Lower bounds from smaller clusters, for d p K⁻ π⁻

Four point charges move in continuous three-dimensional space, with H = Σ pᵢ²/2mᵢ + Σᵢ<ⱼ qᵢqⱼ/rᵢⱼ and ħ = 1. Particles 1 to 4 are d, p, K⁻, π⁻, with charges +1, +1, −1, −1 and masses 17.75, 8.88, 4.672, 1.321 in muon masses, so that energies are in muonic hartree. Only Coulomb forces act, and nothing decays. E is the bottom of the spectrum, at zero total momentum. Labels such as 13 name groups of particles. Bound E by splitting H.

Bounds are rounded outwards (lower ones down, upper ones up), with the hydrogen molecules' inverse masses and each ν in the sums over pairs rounded down. Gaps, and percentages of them, come from the printed numbers.

If H is split into pieces, E is at least the sum of their ground energies. An attraction −g/r with kinetic energy νk²/2, where the momentum k is conjugate to the separation, has the ground energy −g²/(2ν). An isolated pair has ν = 1/mᵢ + 1/mⱼ:
attracting pairs | g | ν | energy alone
13 | 1 | 1/17.75 + 1/4.672 | −1.849
14 | 1 | 1/17.75 + 1/1.321 | −0.6147
23 | 1 | 1/8.88 + 1/4.672 | −1.531
24 | 1 | 1/8.88 + 1/1.321 | −0.5750

Drop the repulsions (12, 34) and divide each particle's kinetic energy equally among its attractions. Rounded down, the pairs get ν₁₃ = 0.1351; ν₁₄ = 0.4066; ν₂₃ = 0.1633; ν₂₄ = 0.4348, so E ≥ −½[1/0.1351 + 1/0.4066 + 1/0.1633 + 1/0.4348] ≥ −9.1425. Better, particle 1 gives all to 13; 2 gives all to 23; 3 gives 0.63 to 13 and 0.37 to 23; 4 gives 0.5 to 14 and 0.5 to 24. Then ν₁₃ = 0.1911; ν₁₄ = ν₂₄ = 0.3785; ν₂₃ = 0.1918, and E ≥ −½[1/0.1911 + 2 × 1/0.3785 + 1/0.1918] ≥ −7.8654.

At zero total momentum p₁ can be eliminated, and any combination Σcₙpₙ with cⱼ − cᵢ = 1 (and c₁ = 0) is conjugate to the separation of i and j. A semidefinite program picks
k₁₃ = 0.486p₂ + p₃ + 0.282p₄, ν₁₃ = 0.226
k₁₄ = 0.131p₂ + 0.068p₃ + p₄, ν₁₄ = 0.459
k₂₃ = −0.604p₂ + 0.396p₃ − 0.199p₄, ν₂₃ = 0.257
k₂₄ = −0.169p₂ − 0.047p₃ + 0.831p₄, ν₂₄ = 0.47
To three decimals, Σνk² is 0.168p₂² + 0.269p₃² + 0.812p₄² + 0.112p₂·p₃ + 0.112p₂·p₄ + 0.113p₃·p₄, and twice the kinetic energy is 0.169p₂² + 0.27p₃² + 0.813p₄² + 0.113p₂·p₃ + 0.113p₂·p₄ + 0.113p₃·p₄. Unrounded, the latter minus the former is positive semidefinite. So E ≥ −½[1/0.226 + 1/0.459 + 1/0.257 + 1/0.47] ≥ −6.3111.

A triple can also keep part of a repulsion. Each takes a positive part of the kinetic form, which fixes its three ν (rounded here, with their shares of the isolated values; the rest of each is spent in triples that lack that pair). Its energy is at least inf (hφ)/φ for its Hamiltonian h and any φ > 0 (Barta). Here log φ is a polynomial of 255 terms in compactified distances, and Bernstein expansions verify the infimum. With optimized shares:
134: potential −0.37/r₁₃ − 0.65/r₁₄ + 0.57/r₃₄, with ν₁₃ = 0.09957 (37%), ν₁₄ = 0.29384 (36%), ν₃₄ = 0.15537 (16%). Its pair 14 alone would have −0.7189, and the triple is above −0.72646.
234: potential −0.28/r₂₃ − 0.55/r₂₄ + 0.43/r₃₄, with ν₂₃ = 0.09766 (30%), ν₂₄ = 0.32307 (37%), ν₃₄ = 0.11180 (12%). Its pair 24 alone would have −0.4682, and the triple is above −0.47109.
123: potential −0.63/r₁₃ − 0.72/r₂₃ + 0.8/r₁₂, with ν₁₃ = 0.1691 (63%), ν₂₃ = 0.2208 (68%), ν₁₂ = 0.0151 (8.9%). Its pair 13 alone would have −1.174, and the triple is above −1.18275.
124: potential −0.35/r₁₄ − 0.45/r₂₄ + 0.2/r₁₂, with ν₁₄ = 0.3961 (49%), ν₂₄ = 0.4200 (48%), ν₁₂ = 0.0004 (0.24%). Its pair 24 alone would have −0.2411, and the triple is above −0.37509.
So E ≥ −0.72646 − 0.47109 − 1.18275 − 0.37509 ≥ −2.7554.

Alternatively, keep all six forces. At each distance R of its nuclei, a hydrogen molecule's electrons lie above the clamped curve W(R), which includes 1/R and is bounded below separately. Let −ε(s) be the resulting lower bound on the nuclear motion sk²/2 + W, so that ε(0) = 1.1746. Let 3 and 4 play the molecule's electrons, with an inverse mass of at least a = 0.214, and keep only the relative motion of 1 and 2, whose inverse masses, rounded down, add up to ν = 0.16893. Scaling gives s = ν/a ≥ 0.78, and E ≥ −ε/a = −1.0118/0.214 ≥ −4.7281. Better, give a share θ of the whole potential to this molecule, with a = 0.214, and the rest to a second, of opposite charges, in which 1 and 2 play the electrons, with inverse mass b = 0.05633. What is left lets the nuclei vibrate with s = (0.16893 − 2b)/a ≥ 0.26 and (0.971 − 2a)/b ≥ 9.6. So E ≥ −1.0491θ²/a − 1.0118(1 − θ)²/b, whose maximum, near θ = 0.786, is at least −3.8513. The value ε = 1.0118 isn't set by the well, but is all that is proved about W beyond R = 170.

From above, 200 correlated Gaussians give E ≤ −2.4495, in ball arithmetic. Relative to that energy:
pieces | E ≥ | gap | seconds
pairs, equal shares | −9.1425 | 273% | –
pairs, tuned shares | −7.8654 | 221% | –
pairs, mixed momenta | −6.3111 | 158% | 0.03
triples | −2.7554 | 12% | 120
one hydrogen molecule | −4.7281 | 93% | –
two hydrogen molecules | −3.8513 | 57% | –
Thus −2.7554 ≤ E ≤ −2.4495, from the row for triples. Triples close 92% of the gap that pairs leave.

The rest is uncertified. The triples' own trial energies add up to −2.7284, so up to about 8.8% of their gap comes from bounding them, and the rest from the splitting. With the repulsions dropped, the best triples would give about −6.09. In the Gaussian state the repulsion is 1.00 (12) and 0.761 (34), or 46% of the pairs' gap of 3.8616. Each triple's mean in that state exceeds its bound. The last column is the loss, relative to |E|, of the best splitting without that triple and its copies.
triple | mean | excess, over all copies | loss without it
134 | −0.64045 | 0.08601 | 17%
234 | −0.36620 | 0.10489 | 13%
123 | −1.13700 | 0.04575 | 60%
124 | −0.30588 | 0.06921 | 8.6%

The relaxations' optimal ⟨1/r⟩, beside the Gaussian state's:
pairs | coupling | pairs' optimum | triples' optimum | Gaussians
12 | +1 | dropped | 0.87 | 1.00
13 | −1 | 4.42 | 2.8 | 3.33
14 | −1 | 2.18 | 1.1 | 0.835
23 | −1 | 3.89 | 1.8 | 1.38
24 | −1 | 2.13 | 1.2 | 1.12
34 | +1 | dropped | 0.50 | 0.761